Completing the square for a sech-type well in three-dimensional hyperbolic space

A particle in three-dimensional hyperbolic space of curvature −1 has H = −∇² + V with V = 2 sech⁴r − 12 sech⁶r (ħ²/2m = 1), where r is the distance from a fixed point. E₀ is its lowest energy. Bound E₀ from below by factorizing H, and from above by a trial state.

Bounds are rounded outwards (lower ones down, upper ones up). Gaps, and the percentages by which bounds miss, come from the rounded numbers as printed.

The ground state has no node, so work among radial states. Here ∇²ψ = ψ″ + 2ψ′ coth r, with weight sinh²r. Put y = sech²r ∈ (0, 1], so that y′ = −2y tanh r, tanh²r = 1 − y and V = 2y² − 12y³.

For real W(r), integrating ‖ψ′ + Wψ‖² by parts gives H = A†A + U, with A = d/dr + W and U = V + div W − W², where div W = W′ + 2W coth r. As A†A ≥ 0, E₀ ≥ inf U, and a number lies under U if the difference can be written with no negative term.

With W = (a + by) tanh r, U = 2a − a² + (a² − 2ab + a)y + (2ab − b² + 3b + 2)y² + (b² − 12)y³, and inf U is largest near a = 1.18 and b = 2.38. For W = (9/8 + 5y/2) tanh r,
  div W = 9/4 + 9y/8 + 15y²/2 and W² = 81/64 + 279y/64 + 5y²/8 − 25y³/4
  U = 63/64 − 207y/64 + 71y²/8 − 23y³/4
  U − 5/8 = 23/64 − 207y/64 + 71y²/8 − 23y³/4 = (23/4)(y − 1/4)²(1 − y) + y²/4 ≥ 0
so E₀ ≥ 5/8 = 0.625.

With W = (a + by + ky²) tanh r, U = 2a − a² + (a² − 2ab + a)y + (2ab − 2ak − b² + 3b − 2k + 2)y² + (2ak + b² − 2bk + 5k − 12)y³ + (2bk − k²)y⁴ + k²y⁵, and inf U is largest near a = 1.33, b = 1.33 and k = 1.05. For W = (33/25 + 34y/25 + 26y²/25) tanh r,
  div W = 66/25 + 33y/25 + 2y² + 26y³/5 and W² = 1089/625 + 231y/125 + 628y²/625 − 1104y³/625 − 1092y⁴/625 − 676y⁵/625
  U = 561/625 − 66y/125 + 1872y²/625 − 3146y³/625 + 1092y⁴/625 + 676y⁵/625
  U − 217/250 = (y − 1/8)²[(676/625)y(y − 3/4)² + (91/25)(y − 793/1120)² + 2119/896000] + (269/256000 − 23y/128000) ≥ 0
so E₀ ≥ 217/250 = 0.868.

Upper bound. The mean energy of any trial state is at least E₀. The state ψ = (sech r)^a has ⟨yⁿ⁺¹⟩/⟨yⁿ⟩ = 2(a + n − 1)/(2a + 2n + 1), and kinetic energy 3a²/(2a + 1). So ⟨H⟩ = 3a²/(2a + 1) + 8a(a − 1)/((2a + 1)(2a + 3)) − 96a(a + 1)(a − 1)/((2a + 1)(2a + 3)(2a + 5)), which has a minimum near a = 1.46, and a = 2 gives E₀ ≤ 12/5 + 16/35 − 64/35 = 36/35 < 1.029.

A more flexible state does better. Take ψ = (1 + 2y)φ with φ = (sech r)^(7/6), so that ψ′/φ = (−7/6 − 19y/3) tanh r. Averaging over the normalized φ², ⟨yⁿ⁺¹⟩/⟨yⁿ⟩ = (6n + 1)/(2(3n + 5)), so ⟨y⟩ = 1/10, ⟨y²⟩ = 7/160, ⟨y³⟩ = 91/3520, ⟨y⁴⟩ = 247/14080 and ⟨y⁵⟩ = 1235/95744. Then
  norm = ⟨1 + 4y + 4y²⟩ = 1 + 2/5 + 7/40 = 63/40
  kinetic = ⟨49/36 + 161y/12 + 76y²/3 − 361y³/9⟩ = 49/36 + 161/120 + 133/120 − 32851/31680 = 1953/704
  potential = ⟨2y² − 4y³ − 40y⁴ − 48y⁵⟩ = 7/80 − 91/880 − 247/352 − 3705/5984 = −909/680
and E₀ ≤ (1953/704 − 909/680)/(63/40) = 9557/10472 < 0.913.

So 0.868 ≤ E₀ ≤ 0.913, a gap of 41% of the binding energy (0.109 below the continuum at 1). Numerically (uncertified) E₀ ≈ 0.8915. On the same scale the lower bounds 0.625 and 0.868 miss it by 244% and 22%, and the upper bounds 1.029 and 0.913 by 126% and 20%. In the numerical state, and for the last W, ⟨A†A⟩ makes up under 1% of E₀ − 217/250 and ⟨U − 217/250⟩ the rest.